Do 5fπ and 5gπ cross in ON¹⁴⁺?

An electron in ℝ³ has H = −½Δ − 8/r_A − 7/r_B in atomic units, with A and B fixed R apart. In ξ = (r_A+r_B)/R and η = (r_B−r_A)/R, the level 5fπ has axial angular momentum m = 1, one node in ξ and 2 nodes in η, and 5gπ has m = 1, no node in ξ and 3 nodes in η (the names are those of the united atom). Are their energies E(R) ever equal?

Bounds are rounded outwards (lower ones down, upper ones up). The column "apart by at least" and the percentage come from the printed bounds.

5fπ starts from charge 15's 5f as −9/2 − (12/25)R². 3pπ, 4dπ and 5fπ never cross, so at large R they end at −32/9 (n = 3 on A), −49/18 (n = 3 on B) and −2 (n = 4 on A), 5fπ with parabolic numbers n₁ = 1, n₂ = 1. There it is about −2 − 7/R.
5gπ starts from charge 15's 5g as −9/2 − 0.2473R². 2pπ, 3dπ, 4fπ and 5gπ never cross, so at large R they end at −8 (n = 2 on A), −49/8 (n = 2 on B), −32/9 (n = 3 on A) and −49/18 (n = 3 on B), 5gπ with parabolic numbers n₁ = 0, n₂ = 1. There it is about −49/18 − 8/R − 36/(7R²).
These series put 5fπ lower at small R and 5gπ lower at large R.

With E = −2p²/R², 2r_Ar_B(H−E) is the sum of X = −∂(ξ²−1)∂ + 1/(ξ²−1) + p²(ξ²−1) − 15Rξ on ξ > 1 and Y = −∂(1−η²)∂ + 1/(1−η²) + p²(1−η²) − Rη on |η| < 1. 5fπ pairs X's second eigenvalue α with Y's third β, and 5gπ the lowest with the fourth. As α + β grows with p and vanishes at the level, a level is above a trial energy exactly when its α + β > 0 there. On Laguerre and Legendre series, X and Y are diagonal plus a sum of squares. Dropping the squares beyond a cut gives exact floors under α and β, and zeroing the coefficients beyond it gives ceilings.
At R = 1 and p = 1.55, 5fπ has α ≤ −13.38 and β ≤ 13.30, so α + β ≤ −0.08; 5gπ has α ≥ −21.1 and β ≥ 21.2, so α + β ≥ 0.1. So 5fπ < −2(1.55/1)² < 5gπ.
At R = 1.5 and p = 2.35, 5fπ has α ≥ −14.7 and β ≥ 15.0, so α + β ≥ 0.3; 5gπ has α ≤ −23.6 and β ≤ 23.0, so α + β ≤ −0.6. So 5gπ < −2(2.35/1.5)² < 5fπ.
Hence they cross between 1 and 1.5. At 1.5, cuts at N Laguerre and L Legendre terms give:
N | L | 5gπ | 5fπ | apart by at least | time
3 | 5 | [−5.87, −5.06] | [−4.89, −4.79] | 0.17 | 10 ms
3 | 7 | [−5.101, −5.089] | [−4.874, −4.796] | 0.215 | 10 ms
4 | 7 | [−5.095, −5.092] | [−4.835, −4.834] | 0.257 | 10 ms

Bisecting [1, 1.5], with cuts that enclose each level to 1/30 of their difference before rounding:
R | 5fπ | 5gπ | lower | N, L (each the larger of the two levels')
1.2 | [−4.859, −4.857] | [−4.889, −4.887] | 5gπ | 4, 7
1.1 | [−4.849, −4.847] | [−4.826, −4.824] | 5fπ | 4, 7
1.15 | [−4.8544, −4.8543] | [−4.8558, −4.8557] | 5gπ | 5, 8
1.12 | [−4.852, −4.850] | [−4.838, −4.836] | 5fπ | 4, 7
1.14 | [−4.8533, −4.8532] | [−4.8495, −4.8494] | 5fπ | 5, 8
1.145 | [−4.8539, −4.8537] | [−4.8526, −4.8525] | 5fπ | 5, 8
1.148 | [−4.85411, −4.85410] | [−4.85447, −4.85446] | 5gπ | 5, 8
A crossing lies in [1.145, 1.148], a range of 0.26%. The product RE falls as R grows, by the virial theorem, so the energy there is between 1.148×(−4.8542)/1.145 ≥ −4.867 and 1.145×(−4.8537)/1.148 ≤ −4.841, using long cuts for 5fπ's floor at 1.148 and its ceiling at 1.145.

There, uncertified, 5fπ has kinetic energy 4.97, ⟨ξ⟩ = 2.26 and ⟨η⟩ = −0.02 in its eigenfunctions of X and Y, and 5gπ has 5.58, 2.46 and −0.01, so the slopes differ by 0.61/1.15 ≈ 0.53. Both have m = 1, yet the non-crossing rule fails, because α is a further conserved quantity: about −13.7 for 5fπ and −21.7 for 5gπ.

Since RE falls, on a stretch [x, y] the difference 5fπ − 5gπ is at least (y × 5fπ's floor at y − x × 5gπ's ceiling at x)/y:
on [2.39, 3], (2.39×5.4 − 3×4.3)/3 ≥ 0.00200;
on [2.07, 2.39], (2.07×5.4 − 2.39×4.51)/2.39 ≥ 0.166;
on [1.87, 2.07], (1.87×5.31 − 2.07×4.66)/2.07 ≥ 0.136;
on [1.73, 1.87], (1.73×5.24 − 1.87×4.73)/1.87 ≥ 0.117;
on [1.63, 1.73], (1.63×5.17 − 1.73×4.78)/1.73 ≥ 0.0911;
on [1.552, 1.63], (1.552×5.12 − 1.63×4.81)/1.63 ≥ 0.0649;
on [1.5, 1.552], (1.5×5.09 − 1.552×4.83)/1.552 ≥ 0.0894.
That excludes a crossing from 1.5 to 3.